Weighted cluster bounds for the Falicov–Kimball model on the triangular necklace at n = 2/3

Spin-½ electrons move on an infinite one-dimensional lattice with sites A, B and C in each cell. Each cell's bonds, with the far end's cell offset in brackets, are of three types:
  α (in triangles): A–B, A–C
  β (in triangles): B–C
  γ (backbone): A–A(1)
Coordination numbers are 4 for A, and 2 for B and C.

  H = −Σ_bonds t↑ T↑_ij + Σ_sites U d_i,

with T↑_ij = c†_i↑ c_j↑ + h.c., n_i = n_i↑ + n_i↓ and d_i = n_i↑ n_i↓. Here t↑ = 1 and U = 12. There are n = 2/3 electrons per site, or 2 per cell, with any magnetization, and e is the ground-state energy per site. How well do clusters of 2 to 8 sites bound e from below?

Bounds are rounded outwards (lower ones down, upper ones up), and levels are rounded down unless marked “about”. Unless stated otherwise, gaps and percentages come from the printed numbers.

Single bonds. Sharing each site's terms equally among its bonds writes H − μ Σ n_i, with μ = 2, as a sum of two-site operators h.
  α, 2 per cell (1 = A, 2 = B): h = −T↑_12 + 3 d_1 + 6 d_2 − 0.5 n_1 − n_2. With N = 0 to 4 electrons the lowest levels are 0, −0.75 − 0.25√17 ≥ −1.7808, 0.25 − 0.25√65 ≥ −1.7656, 2.25 − 0.25√41 ≥ 0.6492 and 6.
  β, 1 per cell (1 = B, 2 = C): h = −T↑_12 + 6(d_1 + d_2) − (n_1 + n_2). The levels are 0, −2, 1 − √10 ≥ −2.1623, 2 and 8.
  γ, 1 per cell (1 = A, 2 = A): h = −T↑_12 + 3(d_1 + d_2) − 0.5(n_1 + n_2). The levels are 0, −1.5, 0.5 − 0.5√13 ≥ −1.3028, 0.5 and 4.
A cell has ⟨Σ n_i⟩ = 2, so e ≥ [2 × (−1.7808) − 2.1623 − 1.5 + 2 × 2]/3 ≥ −1.0747.

Upper bounds come from trial states. Uncorrelated sites, filled at random so as to minimize just the on-site terms, have energy 0. A Hartree–Fock state in a doubled cell (local spins up to 0.49, a net spin of 0.17 per site, densities that differ by up to 0.56 on equivalent sites) gives e ≤ −0.5091. Matrix-product states of bond dimension 16 and 40 give e ≤ −0.5090 and −0.5092, the last with Sᶻ = 1/2 per cell. A gap is the distance from a lower bound to −0.5092, relative to the energy 0.5092 gained over the uncorrelated sites.

Anderson's clusters. Averaging a ground state over the lattice's symmetries keeps its energy and gives equivalent terms equal means. The equivalent sites are B ~ C. So if a cluster operator h has the same total coefficient, for each type of term, as one cell of H − μ Σ n_i, then 3e − 2μ = ⟨h⟩, which is at least the lowest level λ of h over all sectors of particle number and Sᶻ. Each bound has its own best μ, and a cluster's means refer to a mixture of the lowest states of h with the right density. Several clusters (I, II, …) may share h, and then their λ add. In equal sharing, each of them counts once for every symmetric copy that it has per cell. The table gives the lower bound on e when each total is shared equally, and when the shares are optimized. Sites are named by position, so B1 is site B of cell 1.
row | sites | shape | bonds | largest sector | equal weights | optimized | gap | seconds
(a) | A0 B0 C0; A0 B0 A1 | triangle; path | 2α 1β; 1α 1γ | 9 | −0.9150 | −0.6752 | 33% | 0.2
(b) | A0 B0 C0 A1 | triangle, one dangling site | 2α 1β 1γ | 36 | −0.6451 | −0.6315 | 24% | 0.1
(c) | A0 B0 C0 A1 B1 | triangle, two dangling sites | 3α 1β 1γ | 100 | −0.7016 | −0.6188 | 22% | 0.3
(d) | A0 A1 B1 C1 A2 | triangle, two dangling sites | 2α 1β 2γ | 100 | −0.6129 | −0.5501 | 8.0% | 0.2
(e) | A0 B0 C0 A1 B1 C1 | two triangles | 4α 2β 1γ | 400 | −0.6048 | −0.6048 | 19% | 0.5
(f) | A0 B0 C0 A1 B1 C1 A2 | two triangles, one dangling site | 4α 2β 2γ | 1225 | −0.5541 | −0.5378 | 5.6% | 3
(g) | A0 B0 C0 A1 B1 C1 A2 B2 | two triangles, two dangling sites | 5α 2β 2γ | 4900 | −0.5892 | −0.5378 | 5.6% | 15
(h) | A0 A1 B1 C1 A2 B2 C2 A3 | two triangles, two dangling sites | 4α 2β 3γ | 4900 | −0.5759 | −0.5354 | 5.1% | 10
With equal weights (c), (g) and (h) each lose to some smaller cluster. Optimized, (d) with 5 sites beats every equal-weight row.

Number the sites as listed, from 1. Row (a) has bonds α 12 13, β 23 in I and α 12, γ 13 in II. Its optimized weights, at μ = 0.86, round to
  h on I = −1.55(T↑_12 + T↑_13)/2 − T↑_23 + 11.22 d_1 + 24.02(d_2 + d_3)/2 − 0.52 n_1 − 1.74(n_2 + n_3)/2.
  h on II = −0.45 T↑_12 − T↑_13 + 0.51 d_1 + 0.27 d_3 − 0.02 d_2 − 0.24 n_1 − 0.1 n_3 + 0.02 n_2.
With 0, 1, 2, … electrons the lowest levels are about 0.00, −2.482, −2.485, −2.40, 7.03, 18.58, 30.72 on I; 0.00, −1.260, −1.262, −1.259, −1.255, −1.19, 0.12 on II. The proved minima give e ≥ [−2.4850 − 1.2621 + 0.86 × 2]/3 = −0.6757. A separate certificate, not shown, has less rounded coefficients, and its own minima over all particle numbers give −0.6752.

Row (c) has bonds α 12 13 45, β 23, γ 14. Its optimized weights, at μ = 0.92, round to
  h = −1.75(T↑_12 + T↑_13)/2 − 0.25 T↑_45 − T↑_23 − T↑_14 + 6 d_1 + 6 d_4 + 23.81(d_2 + d_3)/2 + 0.19 d_5 − 0.69 n_1 − 0.23 n_4 − 1.83(n_2 + n_3)/2 − 0.01 n_5.
The levels are about 0.00, −2.80, −3.695, −3.698, −3.696, −3.53, −2.97, 1.74, 8.18, 18.49, 30.48. The proved minimum gives e ≥ [−3.6982 + 0.92 × 2]/3 = −0.6194. A separate certificate with less rounded coefficients gives −0.6188.

Row (d) has bonds α 23 24, β 34, γ 12 25. Its optimized weights, at μ = 0.9, round to
  h = −2(T↑_23 + T↑_24)/2 − T↑_34 − (T↑_12 + T↑_25)/2 + 8(d_1 + d_5)/2 + 4 d_2 + 24(d_3 + d_4)/2 − 0.9 n_2 − 1.8(n_3 + n_4)/2.
The levels are about 0.00, −2.96, −3.451, −3.451, −3.449, −3.20, −0.20, 3.80, 8.12, 18.50, 30.60. The proved minimum gives e ≥ [−3.4515 + 0.9 × 2]/3 = −0.5505. A separate certificate with less rounded coefficients gives −0.5501.

Row (f) has bonds α 12 13 45 46, β 23 56, γ 14 47. In its certificate, at μ = 0.92, h is the sum over rows of the coefficient times the average of the operators.
operators | equal share | mean at equal shares (uncertified) | optimized coefficient, rounded
T↑_ij on α bonds, total −2:
  T↑_12, T↑_13 | 1/2 | 0.30 | −1.07
  T↑_45, T↑_46 | 1/2 | 0.33 | −0.93
T↑_ij on β bonds, total −1:
  T↑_23 | 1/2 | 0.16 | −0.67
  T↑_56 | 1/2 | 0.89 | −0.33
T↑_ij on γ bonds, total −1:
  T↑_14 | 1/2 | 0.56 | −0.57
  T↑_47 | 1/2 | 0.60 | −0.43
d_i on A, total 12:
  d_1 | 1/3 | 0.00 | 4
  d_4 | 1/3 | 0.00 | 4
  d_7 | 1/3 | 0.00 | 4
d_i on B and C, total 24:
  d_2, d_3 | 1/2 | 0.01 | 15.3
  d_5, d_6 | 1/2 | 0.00 | 8.7
n_i on A, total −0.92:
  n_1 | 1/3 | 0.65 | −0.4
  n_4 | 1/3 | 0.50 | −0.47
  n_7 | 1/3 | 0.79 | −0.05
n_i on B and C, total −1.84:
  n_2, n_3 | 1/2 | 0.91 | −1.2
  n_5, n_6 | 1/2 | 0.45 | −0.64
The levels are about 0.00, −1.82, −3.11, −3.441, −3.452, −3.456, −3.456, −3.11, −0.25, 3.37, 7.25, 11.61, 16.18, 22.76, 30.48. The proved minimum gives e ≥ [−3.4564 + 0.92 × 2]/3 = −0.5388. A separate certificate with less rounded coefficients gives −0.5378. Equal weights let ⟨T↑_56⟩ exceed ⟨T↑_23⟩ by 0.73, and the optimum brings both to about 0.51.

Reweighting (f) gains 0.0163, or 36% of its gap at equal weights. By the unrounded bounds of separate runs, reweighting only n_i gives 59% of that gain, only T↑_ij gives 18% and only d_i gives 15%. Reweighting all but n_i gives 18%, all but T↑_ij gives 61% and all but d_i gives 99%.

The gap 0.0286 of (f) splits among the terms of H by the difference of their uncertified means:
term | coefficient per site | mean in the bound | in the best trial state | part of the gap
T↑_ij on α bonds | −2/3 | 0.29056 | 0.27367 | 0.0113
T↑_ij on β bonds | −1/3 | 0.51179 | 0.53058 | −0.0063
T↑_ij on γ bonds | −1/3 | 0.59127 | 0.51514 | 0.0254
d_i on A | 4 | 0.00000 | 0.00000 | 0.0000
d_i on B and C | 8 | 0.00295 | 0.00272 | −0.0018

Result: −0.5354 ≤ e ≤ −0.5092, a gap of 5.1%. The lower bound comes from row (h), by a separate certificate that is not shown.